An exciton in a polarizable monolayer

The Rytova–Keldysh attraction with screening length r₀ = 5 is v = ∫₀^∞ e^(−t) dt/√(r² + 25t²). In excitonic units the relative motion in the continuum plane has H = −½∇² + V, with V = −v. Enclose E, the second level with angular momentum m = 1.

Bounds are rounded outwards (lower ones down, upper ones up), and coefficients so as to lower each tangent and raise the parabola. Gaps and percentages come from the printed numbers.

On radial functions, with measure r dr, H = −½(d²/dr² + (1/r)d/dr) + 0.5/r² + V. Near 0, v ≈ 0.2 ln(5.615/r) + 0.04r, and far out v ≈ 1/r − 25/r³. Since V ≥ −1/r, the Coulomb level with one node, n = 5/2, gives E ≥ −1²/(2·2.5²) = −2/25. V is convex in 1/r, so it lies above its tangent at r = 9, −0.0175 − 0.7082/r. Hence E ≥ −0.0175 − 0.7082²/(2·2.5²) ≥ −0.0577. V is concave in r², so it lies below the parabola −0.0766 + 0.00007429r² that touches at r = 18. Its frequency is ω = √0.00014858, so E ≤ −0.0766 + 4ω ≤ −0.0278.

Some values, each from the unrounded v:
r | r·v | V | tangent | parabola
0.4 | 0.217 | −0.543 | −1.79 | −0.0766
1 | 0.379 | −0.379 | −0.726 | −0.0765
4 | 0.705 | −0.176 | −0.195 | −0.0754
7 | 0.822 | −0.117 | −0.119 | −0.0730
10 | 0.881 | −0.0881 | −0.0883 | −0.0692
20 | 0.955 | −0.0477 | −0.0529 | −0.0469
40 | 0.986 | −0.0247 | −0.0352 | 0.0423
70 | 0.995 | −0.0142 | −0.0276 | 0.287

Temple's E ≥ ⟨H⟩ − variance/(ρ − ⟨H⟩) needs a floor ρ under all but two levels of m = 1. The tangent at r = 15, with n = 7/2, gives −0.00661 − 0.8315²/(2·3.5²) ≥ −0.03484. That is used as ρ.

Lehmann's and Ritz's bounds from r (1 + αr)exp(−αr), with a geometric sequence of α chosen afresh in each row. The moments (uncertified) are Ritz's, and the variance is that of the mixture with the highest Temple bound. Gaps are relative to the binding at the best upper bound.
functions | first α | ratio | ⟨r⟩ | ⟨v⟩ | variance | lower | upper | gap/binding | seconds, given the α
2 | 0.28 | 1.3 | 14.2 | 0.0803 | 3.7e-6 | −0.04827 | −0.04798 | 0.0060 | 0.01
3 | 0.28 | 1.2 | 14.2 | 0.0801 | 3.2e-6 | −0.04822 | −0.04798 | 0.0050 | 0.01
4 | 0.3 | 1.3 | 14.0 | 0.0808 | 1.2e-6 | −0.048051 | −0.047968 | 0.0017 | 0.01
6 | 0.3 | 1.3 | 14.1 | 0.0803 | 2.9e-7 | −0.047999 | −0.047981 | 3.8e-4 | 0.02
9 | 0.3 | 1.2 | 14.2 | 0.0801 | 2.8e-8 | −0.0479877 | −0.0479856 | 4.4e-5 | 0.03
13 | 0.3 | 1.2 | 14.2 | 0.0801 | 1.3e-9 | −0.047985740 | −0.047985645 | 2.0e-6 | 0.03
18 | 0.1 | 1.3 | 14.2 | 0.0801 | 3.3e-11 | −0.0479856482 | −0.0479856457 | 5.2e-8 | 0.03

So −0.0479856482 ≤ E ≤ −0.0479856457. Half of the variance comes from r < 0.78 with two functions, and from r < 0.32 with 18. Relative to the binding energy, the earlier lower bounds fall short of the best upper one by 67% (Coulomb) and 20% (tangent). With reduced mass 0.2 and mean permittivity 2, the units are 0.529 nm and 1360 meV, and the binding is about 65.3 meV.

Varying r₀:
r₀ | tangent | parabola | lower | upper
1.75 | −0.0727 | −0.0304 | −0.063202 | −0.063201
3.5 | −0.0637 | −0.0291 | −0.053531 | −0.053527
5 | −0.0577 | −0.0278 | −0.047986 | −0.047985
7 | −0.0515 | −0.0262 | −0.042632 | −0.042629
14 | −0.03841 | −0.02184 | −0.031918 | −0.031915